LiH³⁺ at a bond length of 1 in a trap: a moment bootstrap for the energy, and which identities to add

An electron moves around two fixed nuclei on the z axis: A, of charge 3, at z = −0.5, and B, of charge 1, at z = 0.5. Its distances are a from A, b from B and r from the origin. A harmonic trap of frequency 2 is centred on the origin. E is the ground-state energy. In atomic units, without the constant Coulomb energy between A and B,
  H = −∇²/2 + V, with V = −3/a − 1/b + 2r².
A large variational calculation gives E ≈ −4.58632 (computed). The task is to prove a lower bound without a basis set.

Use the prolate spheroidal coordinates λ = a + b and μ = a − b, and let p = λ² − μ², so that λ ≥ 1, −1 ≤ μ ≤ 1 and V = (−1 + λ² + μ²)/2 − 8λ/p + 4μ/p. The lowest state is unique and has no nodes, so it is a function of λ and μ. With Δ = ∇²,
  |∇λ|² = 4(λ² − 1)/p, |∇μ|² = 4(1 − μ²)/p, ∇λ·∇μ = 0, Δλ = 8λ/p, Δμ = −8μ/p.

Let ψ be the lowest state, ⟨X⟩ the mean of X with weight |ψ|², and g = ∇ ln ψ. For any function f, ⟨f(H − E)⟩ = 0, which after integrating by parts reads
  ⟨f|g|²/2 + f(V − E) − Δf/4⟩ = 0.
For any vector field Y, integrating by parts gives
  ⟨Y·g + div Y/2⟩ = 0,
where div(h∇v) = ∇h·∇v + hΔv. Here Y and ∇f must stay bounded near the charges, have no jumps, and grow at most like a power, so that no boundary term is left. The bootstrap keeps a few of these identities, forgets that they come from a wave function, and allows any probability distribution of the configuration and of g that satisfies them. The bound is the lowest energy of any allowed distribution. An identity that this distribution already satisfies can't improve it alone. One that it violates may not either, if other distributions tie with it. To prove a bound, add the identities with multipliers, so that f and Y become sums. Completing the square in g gives
  ⟨f(V − E) − Δf/4 + div Y/2 − |Y|²/(2f)⟩ ≤ 0, provided that f ≥ 0.
So if the function in these brackets is nowhere negative with E₀ in place of E, then (E − E₀)⟨f⟩ ≥ 0, and E ≥ E₀. “Proved” means that this was verified rigorously for all configurations by Bernstein subdivision. Proved bounds are rounded down, and the gaps and their percentages come from the bounds and E as printed. Limits are for ε → 0⁺, and a vanishing probability can still add to a mean that is large there. The distributions are rounded, so they meet even the kept identities only to within about 3% of their terms.

Each round scans a list of 28 simple identities for single additions, taking each f with its matching Y. It also looks for groups, by adding all the identities up to some degree and, if they gain, dropping the least useful in turn. It sets aside additions that gain too little, are numerically doubtful, or would bring more than 6 new identities or 17 in all. Of the rest it keeps the one with the largest estimate of ln(old gap/new gap)/(n + 1), even if another has a better bound. Here n is the number of identities added, and the gap is to the computed E. Any other additions shown are picked afterwards, and only if their bounds are worse and don't nearly tie. The tests on the distributions also come afterwards, and play no part in the choice.

Start with (1) and (2):
  (1) f = 1: ⟨|g|²⟩/2 + ⟨−1 + λ² + μ²⟩/2 − 8⟨λ/p⟩ + 4⟨μ/p⟩ − E = 0.
  (2) Y = ∇λ: ⟨∇λ·g⟩ + 4⟨λ/p⟩ = 0.
With f = 1 and Y = 3∇λ, E ≥ −15.5 is proved, which leaves a gap of 11 to the computed E.
The allowed distribution with the lowest energy is about this one (computed), which no wave function has:
  probability 1 at λ = 1.18, μ = −1 (on the axis, 0.090 from A), with g = −3∇λ

Round 1. Some of the candidate identities, tested on this distribution with E = −15.5:
  (3) Y = ∇μ: ⟨∇μ·g⟩ − 4⟨μ/p⟩ = 0.
    Here the left side is 0 + 10.2 ≈ 10.2.
  (4) Y = μ∇μ: ⟨μ∇μ·g⟩ + 2⟨1/p⟩ − 6⟨μ²/p⟩ = 0.
    Here the left side is 0 + 5.1 − 15.3 ≈ −10.2.
  (5) Y = λ∇λ: ⟨λ∇λ·g⟩ + 6⟨λ²/p⟩ − 2⟨1/p⟩ = 0.
    Here the left side is −14.2 + 21.3 − 5.1 ≈ 2.0.
  (6) f = λ: ⟨λ|g|²⟩/2 − 2⟨λ/p⟩ − 8⟨λ²/p⟩ + ⟨λ(−1 + λ² + μ²)⟩/2 + 4⟨λμ/p⟩ − E⟨λ⟩ = 0.
    Here the left side is 21.2 − 6.0 − 28.4 + 0.8 − 12.0 + 18.3 ≈ −6.1.
Adding identities to those kept so far would give (computed):
  (3): E ≥ −7.2
  (4): E ≥ −6.1
  (5) and (6): no gain (meaning under about 1% of what is left to gain)
  (3), (4) and (5): E ≥ −4.8
Keep (3), (4) and (5). Leaving one of them out would give, for example (computed):
  (3) and (5) alone: E ≥ −6.8
  (3) and (4) alone: E ≥ −5.1
With f = 1 and Y = (1.404 + 0.27λ)∇λ + (1.02 − 0.35μ)∇μ, E ≥ −4.76 is proved, which leaves a gap of 0.17.
The allowed distribution with the lowest energy is about this one (computed), which no wave function has:
  probability 0.59 at λ = 1.61, μ = −0.73 (0.44 from A), with g = −1.84∇λ − 1.28∇μ
  probability 0.24 at λ = 1, μ = −0.73 (between A and B, 0.14 from A), with g = −1.67∇λ − 1.28∇μ
  probability 0.17 at λ = 1.6, μ = 1 (on the axis, 0.30 from B), with g = −1.84∇λ − 0.67∇μ

Round 2. Some of the candidate identities, tested on this distribution with E = −4.76:
  (6) as above.
    Here the left side is 8.3 − 2.3 − 12.3 + 1.4 − 2.1 + 7.0 ≈ 0.0.
  (7) f = λμ: ⟨λμ|g|²⟩/2 − 8⟨λ²μ/p⟩ + 4⟨λμ²/p⟩ + ⟨λμ(−1 + λ² + μ²)⟩/2 − E⟨λμ⟩ = 0.
    Here the left side is −2.88 + 5.11 + 2.78 − 0.44 − 2.84 ≈ 1.73.
  (8) Y = λμ∇λ: ⟨λμ∇λ·g⟩ + 6⟨λ²μ/p⟩ − 2⟨μ/p⟩ = 0.
    Here the left side is 1.94 − 3.83 + 0.95 ≈ −0.94.
  (9) f = μ²: ⟨μ²|g|²⟩/2 − 2⟨1/p⟩ + 6⟨μ²/p⟩ − 8⟨λμ²/p⟩ + 4⟨μ³/p⟩ − ⟨μ²⟩/2 + ⟨λ²μ²⟩/2 + ⟨μ⁴⟩/2 − E⟨μ²⟩ = 0.
    Here the left side is 3.45 − 1.82 + 3.21 − 5.55 − 0.81 − 0.31 + 0.69 + 0.20 + 2.91 ≈ 1.97.
  (10) Y = μ²∇λ: ⟨μ²∇λ·g⟩ + 4⟨λμ²/p⟩ = 0.
    Here the left side is −3.04 + 2.78 ≈ −0.26.
  (11) Y = μ²∇μ: ⟨μ²∇μ·g⟩ + 4⟨μ/p⟩ − 8⟨μ³/p⟩ = 0.
    Here the left side is −1.02 − 1.90 + 1.62 ≈ −1.30.
Adding identities to those kept so far would give (computed):
  (6): no gain
  (7) and (8): no gain
  (9) and (10): E ≥ −4.668
  (11): E ≥ −4.653
  (8): no gain
Keep (11). With f = 1 and Y = (1.386 + 0.27λ)∇λ + (1.1 − 0.345μ − 0.1μ²)∇μ, E ≥ −4.655 is proved, which leaves a gap of 0.069.
The allowed distribution with the lowest energy is about this one (computed), which no wave function has:
  probability 0.373 at λ = 1.62, μ = −0.48 (0.57 from A), with g = −1.82∇λ − 1.24∇μ
  probability 0.29 at λ = 1, μ = −0.48 (between A and B, 0.26 from A), with g = −1.66∇λ − 1.24∇μ
  probability 0.28 at λ = 1.61, μ = −1 (on the axis, 0.31 from A), with g = −1.82∇λ − 1.35∇μ
  probability 0.057 at λ = 1.6, μ = 1 (on the axis, 0.30 from B), with g = −1.82∇λ − 0.655∇μ
  probability 0.22ε at λ = 1, μ = ε − 1 (at A), with g = −1.66∇λ − 1.35∇μ

Round 3. Some of the candidate identities, tested on this distribution with E = −4.655:
  (8) as above.
    Here the left side is 4.05 − 5.10 + 1.01 ≈ −0.04.
  (12) Y = μ∇λ: ⟨μ∇λ·g⟩ + 4⟨λμ/p⟩ = 0.
    Here the left side is 2.51 − 2.55 ≈ −0.04.
  (7) as above.
    Here the left side is −4.40 + 6.80 + 2.39 − 0.75 − 3.67 ≈ 0.37.
  (13) Y = μ³∇μ: ⟨μ³∇μ·g⟩ + 6⟨μ²/p⟩ − 10⟨μ⁴/p⟩ = 0.
    Here the left side is 0.22 + 2.67 − 3.51 ≈ −0.62.
Adding identities to those kept so far would give (computed):
  (8): no gain
  (12): no gain
  (7) and (8): no gain
  (13): E ≥ −4.612
Keep (13). With f = 1 and Y = (1.3786 + 0.27λ)∇λ + (1.1506 − 0.277μ − 0.15μ² − 0.076μ³)∇μ, E ≥ −4.613 is proved, which leaves a gap of 0.027.
The allowed distribution with the lowest energy is about this one (computed), which no wave function has:
  probability 0.666 at λ = 1.62, μ = −0.85 (0.39 from A), with g = −1.82∇λ − 1.32∇μ
  probability 0.25 at λ = 1, μ = −0.16 (between A and B, 0.42 from A), with g = −1.65∇λ − 1.19∇μ
  probability 0.06 at λ = 1, μ = −0.85 (between A and B, 0.075 from A), with g = −1.65∇λ − 1.32∇μ
  probability 0.024 at λ = 1.6, μ = 1 (on the axis, 0.30 from B), with g = −1.81∇λ − 0.648∇μ

Round 4. Some of the candidate identities, tested on this distribution with E = −4.613:
  (14) f = λ²: ⟨λ²|g|²⟩/2 + 2⟨1/p⟩ − 6⟨λ²/p⟩ − 8⟨λ³/p⟩ − ⟨λ²⟩/2 + 4⟨λ²μ/p⟩ + ⟨λ⁴⟩/2 + ⟨λ²μ²⟩/2 − E⟨λ²⟩ = 0.
    Here the left side is 12.1 + 1.7 − 8.6 − 16.2 − 1.1 − 3.9 + 2.5 + 0.7 + 9.8 ≈ −3.0.
  (15) Y = λ∇μ: ⟨λ∇μ·g⟩ − 4⟨λμ/p⟩ = 0.
    Here the left side is −2.34 + 2.73 ≈ 0.39.
  (6) as above.
    Here the left side is 7.8 − 2.1 − 11.4 + 1.3 − 2.7 + 6.6 ≈ −0.5.
  (12) as above.
    Here the left side is 3.35 − 2.73 ≈ 0.62.
  (16) Y = λ²∇λ: ⟨λ²∇λ·g⟩ + 8⟨λ³/p⟩ − 4⟨λ/p⟩ = 0.
    Here the left side is −11.3 + 16.2 − 4.3 ≈ 0.6.
Adding identities to those kept so far would give (computed):
  (15): no gain
  (6): no gain
  (12): no gain
  (14) and (16): E ≥ −4.5980
Keep (14) and (16). Leaving one of them out would give, for example (computed):
  (14) alone: no gain
With f = 1 + 0.00274λ² and Y = (1.4171 + 0.208λ + 0.033λ²)∇λ + (1.1543 − 0.274μ − 0.148μ² − 0.08μ³)∇μ, E ≥ −4.5983 is proved, which leaves a gap of 0.012.
The allowed distribution with the lowest energy is about this one (computed), which no wave function has:
  probability 0.5892 at λ = 1.64, μ = −0.88 (0.38 from A), with g = −1.83∇λ − 1.33∇μ
  probability 0.25 at λ = 1, μ = −0.15 (between A and B, 0.43 from A), with g = −1.65∇λ − 1.19∇μ
  probability 0.16 at λ = 1.11, μ = −0.8 (0.16 from A), with g = −1.68∇λ − 1.32∇μ
  probability 0.0008 at λ = 8, μ = −1 (on the axis, 3.5 from A), with g = −4.42∇λ − 1.2∇μ
  probability 0.03ε at λ = 1 + ε, μ = 1 (at B), with g = −1.65∇λ − 0.651∇μ

Round 5. Some of the candidate identities, tested on this distribution with E = −4.5983:
  (10) as above.
    Here the left side is −3.23 + 2.41 ≈ −0.82.
  (15) as above.
    Here the left side is −2.37 + 2.83 ≈ 0.46.
  (17) Y = λ²∇μ: ⟨λ²∇μ·g⟩ − 4⟨λ²μ/p⟩ = 0.
    Here the left side is −2.82 + 4.07 ≈ 1.25.
Adding identities to those kept so far would give (computed):
  (10): E ≥ −4.5938
  (15): E ≥ −4.5939
  (17): E ≥ −4.5937
Keep (17). With f = 1 + 0.0034λ² and Y = (1.4194 + 0.205λ + 0.036λ²)∇λ + (1.14863 − 0.277μ + 0.0043λ² − 0.151μ² − 0.078μ³)∇μ, E ≥ −4.594 is proved, which leaves a gap of 0.0077.
One more round was tried, but did not end in a better proved bound.

With 10 identities, the gap is 0.070% of the first one.